Random isotopes in a harmonic square lattice: the zero-point energy

Atoms of mass 1 on the infinite square lattice have one displacement x each. A site has 4 neighbours. A bond costs ½K(x_i − x_j)², with K = 1. Independently, with probability 1/2, each atom has its mass multiplied by 1/4.
Bound the quantum ground-state energy per atom, e, with ħ = 1.

Bounds and ranges, including those in percent, are rounded outwards (lower ends down, upper ends up). Gaps and other percentages come from the printed bounds.

Let ξ = 1 or 4 be the factor on an atom's inverse mass, so that ξ_k = ⟨ξᵏ⟩ = 5/2, 17/2, 65/2, 257/2, 1025/2. With D the force-constant matrix in mass-weighted coordinates, e = ½ tr √D per atom. This is 0.95806 to 0.95810 if every ξ = 1, and 1.91613 to 1.91620 if every ξ = 4. It is jointly concave in the ξ's and, as a trace norm, jointly convex in their square roots. By Jensen's inequality, the uniform crystal with ξ = 5/2 gives e ≤ 1.5149, and that with ξ = 9/4 = ⟨√ξ⟩² gives e ≥ 1.4371. The latter is also the energy of two pure domains, up to rounding.

At most μ₀ = 1 mode per atom can have ω > 0. The moments μ_k = tr Dᵏ per atom are sums over closed walks on the atoms. Staying has the weight 4/m, and stepping along a bond −K/m. Using one atom j times brings a factor ξ_j:
μ₁ = 4ξ₁ = 10
μ₂ = 16ξ₂ + 4ξ₁² = 161
μ₃ = 64ξ₃ + 48ξ₁ξ₂ = 3100
μ₄ = 256ξ₄ + 256ξ₁ξ₃ + 132ξ₂² + 24ξ₁²ξ₂ + 8ξ₁⁴ = 129641/2
μ₅ = 1024ξ₅ + 1280ξ₁ξ₄ + 1360ξ₂ξ₃ + 240ξ₁²ξ₃ + 240ξ₁ξ₂² + 160ξ₁³ξ₂ = 1425050

Now 2e sums ω over the modes, and μ_k sums ω²ᵏ. By Hölder's inequality, e ≤ ½√(μ₀μ₁) ≤ 1.5812 and e ≥ ½√(μ₁³/μ₂) ≥ 1.2461. Polynomials that are nonnegative for ω ≥ 0 and have no odd power beyond ω, summed over the modes, do better:
(ω − 2)²(ω − 5)²(ω² + 14ω + 59) = ω⁶ − 68ω⁴ + 2211ω² − 6860ω + 5900 ≥ 0, so 13720e ≤ 5900μ₀ + 2211μ₁ − 68μ₂ + μ₃, or e ≤ 1.4696.
ω(ω − 3)²(ω − 5)²(79ω³ + 1264ω² + 7201ω + 15360) = 79ω⁸ − 5597ω⁶ + 145549ω⁴ − 2066175ω² + 3456000ω ≥ 0, so 6912000e ≥ 2066175μ₁ − 145549μ₂ + 5597μ₃ − 79μ₄, or e ≥ 1.3683.

Such polynomials with n double roots need the moments up to μ_2n, and the best roots are Gauss nodes. The moments are exact, from an expansion in the fluctuations of ξ with the listed number of terms.
n | μ_2n/μ_(2n−1) | terms | e ≥ | e ≤ | gap/upper bound | seconds from n − 1 to n
2 | 20.9 | 110 | 1.376 | 1.464 | 6.0% | 0.004
3 | 22.8 | 604 | 1.418 | 1.450 | 2.2% | 0.006
4 | 24.0 | 3062 | 1.4290 | 1.4457 | 1.2% | 0.01
5 | 24.8 | 14810 | 1.4338 | 1.4437 | 0.69% | 0.05
6 | 25.4 | 70116 | 1.4367 | 1.4428 | 0.42% | 0.2
8 | 26.1 | 1503882 | 1.43914 | 1.44199 | 0.20% | 7
In all, 1.43914 ≤ e ≤ 1.44199.

The random mixture lies 0.1% to 0.4% above two pure domains, so zero-point motion strictly favours demixing. At other probabilities, with n = 7 or the domains for the lower bound:
probability | μ₁ | μ₂ | e ≥ | e ≤ | excess over domains
0.1 | 5.2 | 46.76 | 1.05386 (domains) | 1.05628 | at most 0.23%
0.25 | 7 | 88.25 | 1.1975 (domains) | 1.2017 | at most 0.35%
0.75 | 13 | 238.25 | 1.6774 | 1.6808 | 0.04% to 0.25%
0.9 | 14.8 | 286.76 | 1.82032 (domains) | 1.82261 | at most 0.13%